Rydberg blockade on a king's graph with vacancies (17 atoms), at detuning Δ = −1

17 atoms sit on a square grid of spacing 1 (dots are empty):
  1  2  3  4  5
  6  7  8  9 10
 11  . 12  . 13
 14 15 16  . 17
A radius of 1.6 blockades 35 pairs. No such pair may be doubly excited. In units of half the Rabi frequency, H = −Σ σˣᵢ − Δk on the allowed configurations, where k counts excited atoms and Δ = −1. Bound the lowest energy E₀.

Bounds, including those on Hψ/ψ, ⟨k⟩ and the cliques' levels, are rounded outwards (lower ones down, upper ones up). Widths come from the printed bounds.

Keeping the blockade only inside the cliques {1,6}, {2,3,7,8}, {4,5,9,10}, {11,14}, {12,15,16}, {13,17} enlarges the space, which can only lower the energy. Each clique is then a superatom whose drive grows as √size, with lowest level −(−1 + √(1 + 4×4))/2 > −1.562, −(−1 + √(1 + 4×3))/2 > −1.303 and −(−1 + √(1 + 4×2))/2 = −1, so E₀ ≥ −2×1.562 − 1.303 − 3×1 = −7.427.

Off-diagonal elements are ≤ 0, so E₀ ≥ min Hψ/ψ for any ψ > 0 (Barta). The N(k) configurations with k excitations leave at most F(k) atoms free to be excited. Take ψ = 0.46ᵏ. Then Hψ/ψ (last column) is lowest for an excited set that leaves the most free:
k | N | such a set | its free atoms | F | −k/0.46 + k − 0.46F ≥
0 | 1 | {} | {1…17} | 17 | −7.82
1 | 17 | {17} | {1…12,14,15,16} | 15 | −8.08
2 | 101 | {14,16} | {1…10,13,17} | 12 | −7.87
3 | 265 | {14,16,17} | {1…10} | 10 | −8.13
4 | 318 | {1,11,16,17} | {3,4,5,8,9,10} | 6 | −7.46
5 | 163 | {1,3,5,11,12} | {13,17} | 2 | −6.79
6 | 27 | {1,3,5,11,12,13} | {} | 0 | −7.05
So this ψ gives E₀ ≥ −8.13. From above, ψ = 0.4ᵏ weights the rows by N×0.16ᵏ ≈ 1, 2.72, 2.59, 1.09, 0.208, 0.0171, 0.000453. The unrounded weights give ⟨k⟩ ≥ 1.584, so E₀ ≤ −(−1 + 2/0.4)⟨k⟩ ≤ −6.33.

Now let ψ be any function of k. Barta gives E₀ ≥ −7.89 if every ratio r(k) = ψ(k+1)/ψ(k) has F(k)r(k) ≤ 7.89 + k − k/r(k−1). Rounding each down:
  r(0) = 7.89/17 → 0.4641
  r(1) = (7.89 + 1 − 1/0.4641)/15 → 0.449
  r(2) = (7.89 + 2 − 2/0.449)/12 → 0.4529
  r(3) = (7.89 + 3 − 3/0.4529)/10 → 0.4266
  r(4) = (7.89 + 4 − 4/0.4266)/6 → 0.4189
  r(5) = (7.89 + 5 − 5/0.4189)/2 → 0.4769
and finally 7.89 + 6 − 6/0.4769 ≈ 1.3 ≥ 0. This is a tridiagonal eigenproblem with squared off-diagonals (k+1)F(k) = 17, 30, 36, 40, 30, 12. Rayleigh's upper bound replaces F(k) by its mean (k+1)N(k+1)/N(k), giving 17, 2²×101/17 ≈ 23.8, 3²×265/101 ≈ 23.6, 4²×318/265 ≈ 19.2, 5²×163/318 ≈ 12.8, 6²×27/163 ≈ 5.96.

Barta's and Rayleigh's bounds, each optimized separately, with parameters counted after symmetry and widths relative to the 6.466 that driving provably gains:
  ψ(k), from the two tridiagonal eigenvalues (6 parameters): [−7.8874, −6.3467], 24%
  a factor per excited atom (17 parameters, 0.1 s): [−7.1504, −6.4570], 11%
  × a function of k (22 parameters, 0.2 s): [−6.8591, −6.4591], 6.2%
  × a factor per free atom (34 parameters, 0.4 s): [−6.5114, −6.4658], 0.71%
  × pair factors at distance 2 in the blockade graph (69 parameters, 2 s): [−6.4915, −6.4658], 0.40%
  eigenvector (all 892 configurations): [−6.4661, −6.4660]

Eigenvectors also give E₀ ≥ −6.066 at Δ = −1.25 and −6.9086 at −0.75. By concavity in Δ, the ground state's ⟨k⟩ lies between 4(6.466 − 6.066) = 1.6 and 4(6.9086 − 6.466) = 1.7704.